Casimir bounds for V₁₆ as a 16-site fragment of the face-centred cubic lattice

Sites 1, 4, 7, 10, 13, 16 are V³⁺ (s = 1); sites 2, 3, 5, 6, 8, 9, 11, 12, 14, 15 are V⁴⁺ (s = 1/2). H = Σ J Sᵢ·Sⱼ over 31 bonds (model values, cm⁻¹):
J = 40 on 1–5, 4–6, 7–8, 9–10, 11–13, 12–16
J = 20 on 1–2, 2–3, 2–5, 2–6, 3–4, 3–5, 3–6, 5–6, 5–8, 5–9, 6–8, 6–9, 8–9, 8–11, 8–12, 9–11, 9–12, 11–12, 11–14, 11–15, 12–14, 12–15, 13–14, 14–15, 15–16
Bound E₀, the lowest of its 746,496 energies, by splitting H into solvable pieces.

Bounds are rounded outwards (lower ones down, upper ones up). Gaps, the slack and its shares come from the printed numbers.

If H is a sum of pieces, E₀ is at least the sum of their lowest eigenvalues. S(A) sums the spins on the sites A, so S(A)² = Σ s(s+1) + 2Σ Sᵢ·Sⱼ. Two such spins of sizes a and b, coupled to c (written a ⊗ b → c), have S(A)·S(B) = [c(c+1) − a(a+1) − b(b+1)]/2. Images are under the 16 symmetries generated by (11 12)(13 16)(14 15), (7 10)(8 9), (1 4)(2 3)(5 6) and (1 13)(2 14)(3 15)(4 16)(5 11)(6 12).

Minimizing each bond, E₀ ≥ −4×20×(1/2)×(1 + 1) − 6×40×(1/2)×(1 + 1) − 21×20×(1/2)×(1/2 + 1) = −635. That would need S₅·S(1,2,3,6,8,9) = −1 − 5×0.75 = −4.75, below its minimum −2.25.

A star is a site with some of its neighbours. A linear program shares the couplings among stars:
  10 S₂·S(1,3,5,6) ≥ −10×(1/2)×(5/2 + 1) = −17.5; likewise S₃·S(2,4,5,6), S₁₄·S(11,12,13,15) and S₁₅·S(11,12,14,16)
  10 S₅·S(1,2,3,6) ≥ −10×(1/2)×(5/2 + 1) = −17.5; likewise S₆·S(2,3,4,5), S₁₁·S(12,13,14,15) and S₁₂·S(11,14,15,16)
  5 S₈·S(5,6,7,9) ≥ −5×(1/2)×(5/2 + 1) = −8.75; likewise S₈·S(7,9,11,12), S₉·S(5,6,8,10) and S₉·S(8,10,11,12)
  15 S₅·S(1,8,9) ≥ −15×(1/2)×(2 + 1) = −22.5; likewise S₆·S(4,8,9), S₁₁·S(8,9,13) and S₁₂·S(8,9,16)
  10 S₁·S(2,5) ≥ −10×1×(1 + 1) = −20; likewise S₄·S(3,6), S₁₃·S(11,14) and S₁₆·S(12,15)
  5 S₁·S₅ ≥ −5×(1/2)×(1 + 1) = −5; likewise S₄·S₆, S₁₁·S₁₃ and S₁₂·S₁₆
  30 S₇·S₈ ≥ −30×(1/2)×(1 + 1) = −30; likewise S₉·S₁₀
Pairs in several pieces get their full J: 2×10 = 20 on 1–2, 2–3, 2–5, 2–6, 5–6; 15 + 2×10 + 5 = 40 on 1–5; 15 + 5 = 20 on 5–8; 30 + 2×5 = 40 on 7–8; 4×5 = 20 on 8–9 (and pairs equivalent by symmetry). So E₀ ≥ −4×17.5 − 4×17.5 − 4×8.75 − 4×22.5 − 4×20 − 4×5 − 2×30 = −425. No weights do better: ⟨Sᵢ·Sⱼ⟩ = −1 on 1–2, 1–5, 7–8; −0.25 on 2–3, 2–5, 2–6, 5–6, 5–8, 8–9 (and images) obeys all such inequalities at this energy. But it makes S(1,2,5)² = 3.5 + 2×(−2×1 − 0.25) = −1, below its minimum 0.

Adding triangles and tetrahedra:
  10 S₅·S(1,6,8,9) ≥ −10×(1/2)×(5/2 + 1) = −17.5; likewise S₆·S(4,5,8,9), S₁₁·S(8,9,12,13) and S₁₂·S(8,9,11,16)
  2.5 S₈·S(5,7,9,11) ≥ −2.5×(1/2)×(5/2 + 1) = −4.375 [8 images]
  5 S₂·S(1,3,6) ≥ −5×(1/2)×(2 + 1) = −7.5; likewise S₃·S(2,4,5), S₁₄·S(12,13,15) and S₁₅·S(11,14,16)
  5 S₅·S(1,8,9) ≥ −5×(1/2)×(2 + 1) = −7.5; likewise S₆·S(4,8,9), S₁₁·S(8,9,13) and S₁₂·S(8,9,16)
  7.5 S(1,2,5)² ≥ 0; likewise S(3,4,6)², S(11,13,14)² and S(12,15,16)²
  2.5 S(2,3,5)² ≥ 2.5×(1/2)×(3/2) = 1.875; likewise S(2,3,6)², S(11,14,15)² and S(12,14,15)²
  10 S₅·S(1,3) ≥ −10×(1/2)×(3/2 + 1) = −12.5; likewise S₆·S(2,4), S₁₁·S(13,15) and S₁₂·S(14,16)
  30 S₇·S₈ ≥ −30×(1/2)×(1 + 1) = −30; likewise S₉·S₁₀
Pairs in several pieces get their full J: 15 + 5 = 20 on 1–2, 2–5; 15 + 2×10 + 5 = 40 on 1–5; 4×5 = 20 on 2–3; 10 + 2×5 = 20 on 2–6; 2×10 = 20 on 5–6; 10 + 5 + 2×2.5 = 20 on 5–8; 30 + 4×2.5 = 40 on 7–8; 8×2.5 = 20 on 8–9 (and pairs equivalent by symmetry). Subtract the squares' s(s+1) terms, 90×0.75 + 30×2 = 127.5. So E₀ ≥ −4×17.5 − 8×4.375 − 4×7.5 − 4×7.5 + 4×1.875 − 4×12.5 − 2×30 − 127.5 = −395. Bicliques such as S(5,6)·S(2,3,8,9) gain nothing.

S(A)², S(B)² and S(A)·S(B) commute, so mixed pieces are solvable too, bonded or not:
  −(5/2) S(1,2,5)·S(6,8,9) + (5/2) S(1,2,5)² is least at 0 ⊗ 3/2 → 3/2: −(5/2)×0 + (5/2)×0 = 0 [4 images]
  15 S₅·S(1,3,6,8,9) + (5/4) S(1,3,6,8,9)² is least at 1/2 ⊗ 3 → 5/2: 15×(−2) + (5/4)×12 = −15 [4 images]
  (25/4) S₅·S(1,3,8,9) + (5/8) S(1,3,8,9)² is least at 1/2 ⊗ 5/2 → 2: (25/4)×(−7/4) + (5/8)×(35/4) = −175/32 [4 images]
  −(5/4) S(5,8)·S(3,4,6) + (5/8) S(3,4,6)² is least at 1 ⊗ 1 → 2: −(5/4)×1 + (5/8)×2 = 0 [8 images]
  10 S₂·S(1,3,6) + (5/4) S(1,3,6)² is least at 1/2 ⊗ 2 → 3/2: 10×(−3/2) + (5/4)×6 = −15/2 [4 images]
  −(25/4) S₂·S(4,6) + (15/8) S(4,6)² is least at 1/2 ⊗ 1/2 → 1: −(25/4)×(1/4) + (15/8)×(3/4) = −5/32 [4 images]
  (15/2) S₅·S(1,2) + (5/4) S(1,2)² is least at 1/2 ⊗ 3/2 → 1: (15/2)×(−5/4) + (5/4)×(15/4) = −75/16 [4 images]
  (5/2) S₈·S(7,9) ≥ −(5/2)×(1/2)×(3/2 + 1) = −25/8; likewise S₉·S(8,10)
  (75/2) S₇·S₈ ≥ −(75/2)×(1/2)×(1 + 1) = −75/2; likewise S₉·S₁₀
Pairs in several pieces get their full J: 10 + 5 + 5/2 + 2×5/4 = 20 on 1–2; 2×5/2 + 5/4 − 25/4 = 0 on 1–3; 15 + 15/2 + 25/4 + 5 + 15/4 + 2×5/4 = 40 on 1–5; 2×5/2 − 2×5/4 − 5/2 = 0 on 1–6; 5/2 + 5/4 − 5/4 − 5/2 = 0 on 1–8, 2–8; 2×10 = 20 on 2–3; 15/2 + 5 + 2×5/2 + 2×5/4 = 20 on 2–5; 15 + 10 + 25/4 − 2×5/4 − 5/2 − 25/4 = 20 on 2–6; 2×15 − 4×5/4 − 2×5/2 = 20 on 5–6; 15 + 25/4 + 5/2 − 5/4 − 5/2 = 20 on 5–8; 75/2 + 5/2 = 40 on 7–8; 6×5/2 + 4×5/4 = 20 on 8–9 (and pairs equivalent by symmetry). Subtract the squares' s(s+1) terms, 40×2 + 80×(3/4) = 140. So E₀ ≥ −4×15 − 4×175/32 − 4×15/2 − 4×5/32 − 4×75/16 − 2×25/8 − 2×75/2 − 140 = −705/2.

Any state's mean energy bounds E₀ from above. A collinear state with 2, 4, 5, 7, 9, 12, 13, 15 down frustrates 2–5, 3–6, 5–9, 6–8, 8–11, 9–12, 11–14, 12–15 and gives −6×20 − 4×10 − 13×5 + 8×5 = −185. In a coupled state Sᵢ acts as gᵢS(A) (projection theorem), with g = 1 at first. Joining A to B adds the energy K times the product S(A)·S(B), where K = Σ J gᵢgⱼ over the bonds between them:
  S₁₂ with S₁₆, 1/2 ⊗ 1 → 1/2: product (0.75 − 0.75 − 2)/2 = −1, K = 40, energy −40; g scales by (0.75 − 1)/0.75 = −1/3 and 4/3.
  S₁₁ with S₁₃, 1/2 ⊗ 1 → 1/2: product (0.75 − 0.75 − 2)/2 = −1, K = 40, energy −40; g scales by (0.75 − 1)/0.75 = −1/3 and 4/3.
  S₄ with S₆, 1 ⊗ 1/2 → 1/2: product (0.75 − 2 − 0.75)/2 = −1, K = 40, energy −40; g scales by (2 − 1)/0.75 = 4/3 and −1/3.
  S₁ with S₅, 1 ⊗ 1/2 → 1/2: product (0.75 − 2 − 0.75)/2 = −1, K = 40, energy −40; g scales by (2 − 1)/0.75 = 4/3 and −1/3.
  S₉ with S₁₀, 1/2 ⊗ 1 → 1/2: product (0.75 − 0.75 − 2)/2 = −1, K = 40, energy −40; g scales by (0.75 − 1)/0.75 = −1/3 and 4/3.
  S(11,13) with S₁₅, 1/2 ⊗ 1/2 → 1: product (2 − 0.75 − 0.75)/2 = 0.25, K = 20×(−1/3) = −20/3, energy −5/3; g scales by 1/2 and 1/2.
  S(11,13,15) with S(12,16), 1 ⊗ 1/2 → 1/2: product (0.75 − 2 − 0.75)/2 = −1, K = 20×(−1/3)×(−1/6) + 20×(−1/3)×(1/2) + 20×(1/2)×(4/3) = 100/9, energy −100/9; g scales by (2 − 1)/0.75 = 4/3 and −1/3.
  S₇ with S(9,10), 1 ⊗ 1/2 → 1/2: product (0.75 − 2 − 0.75)/2 = −1, K = 0, energy 0; g scales by (2 − 1)/0.75 = 4/3 and −1/3.
  S(7,9,10) with S₈, 1/2 ⊗ 1/2 → 0: product (0 − 0.75 − 0.75)/2 = −0.75, K = 40×(4/3) + 20×(1/9) = 500/9, energy −125/3.
  S(11,12,13,15,16) with S₁₄, 1/2 ⊗ 1/2 → 0: product (0 − 0.75 − 0.75)/2 = −0.75, K = 20×(−2/9) + 20×(1/9) + 20×(8/9) + 20×(2/3) = 260/9, energy −65/3.
  S₂ with S(4,6), 1/2 ⊗ 1/2 → 1: product (2 − 0.75 − 0.75)/2 = 0.25, K = 20×(−1/3) = −20/3, energy −5/3; g scales by 1/2 and 1/2.
  S(1,5) with S(2,4,6), 1/2 ⊗ 1 → 1/2: product (0.75 − 0.75 − 2)/2 = −1, K = 20×(1/2)×(4/3) + 20×(−1/3)×(1/2) + 20×(−1/3)×(−1/6) = 100/9, energy −100/9; g scales by (0.75 − 1)/0.75 = −1/3 and 4/3.
  S(1,2,4,5,6) with S₃, 1/2 ⊗ 1/2 → 0: product (0 − 0.75 − 0.75)/2 = −0.75, K = 20×(2/3) + 20×(8/9) + 20×(1/9) + 20×(−2/9) = 260/9, energy −65/3.
So E₀ ≤ −5×40 − 2×5/3 − 2×100/9 − 125/3 − 2×65/3 = −2795/9, with S = 0.

method | certified E₀ | relative gap to −325.41
31 bonds | ≥ −635.00 | 95.1%
+ 390 stars | ≥ −425.00 | 31%
+ 24 triangles and tetrahedra | ≥ −395.00 | 21%
+ 51 bicliques | ≥ −395.00 | 21%
36 pieces as above | ≥ −352.50 | 8.3%
best mixed pieces found on pairs, ≤ 6 connected sites, stars or bicliques (0.2 s) | ≥ −352.47 | 8.3%
SDP, ⟨O†O⟩ ≥ 0 for O linear in the spins (25 moments, <0.1 s) | ≥ −476.61 | 46%
SDP, O quadratic (701 moments, 0.7 s) | ≥ −326.30 | 0.27%
collinear | ≤ −185.00 | 43%
coupled | ≤ −310.55 | 4.6%
matrix-product state (37 multiplets kept, S = 0, 0.6 s) | ≤ −325.41 | 0

Uncertified ⟨Sᵢ·Sⱼ⟩, averaged over images, in the matrix-product state (coupled state in brackets): −0.870 (−0.667) on 1–2, −0.951 (−1.000) on 1–5, −0.316 (−0.500) on 2–3, 0.240 (0.167) on 2–5, −0.211 (−0.083) on 2–6, −0.154 (−0.056) on 5–6, −0.041 (0.000) on 5–8, −0.975 (−1.000) on 7–8, −0.131 (−0.083) on 8–9. The last split's slack, −325.41 + 352.5 = 27.09, divides among its pieces by how far their means in that state (from unrounded correlations) exceed their minima:
piece | mean | minimum | share with images
15 S₅·S(1,3,6,8,9) + 1.25 S(1,3,6,8,9)² | −12.63 | −15 | 35%
−2.5 S(1,2,5)·S(6,8,9) + 2.5 S(1,2,5)² | 0.95 | 0 | 14%
6.25 S₅·S(1,3,8,9) + 0.625 S(1,3,8,9)² | −4.68 | −175/32 | 12%
7.5 S₅·S(1,2) + 1.25 S(1,2)² | −4.07 | −4.6875 | 9%
−6.25 S₂·S(4,6) + 1.875 S(4,6)² | 0.37 | −5/32 | 8%
−1.25 S(5,8)·S(3,4,6) + 0.625 S(3,4,6)² | 0.26 | 0 | 8%
37.5 S₇·S₈ | −36.57 | −37.5 | 7%
10 S₂·S(1,3,6) + 1.25 S(1,3,6)² | −7.15 | −7.5 | 5%
2.5 S₈·S(7,9) | −2.77 | −3.125 | 3%
Rounding makes the shares total 101%.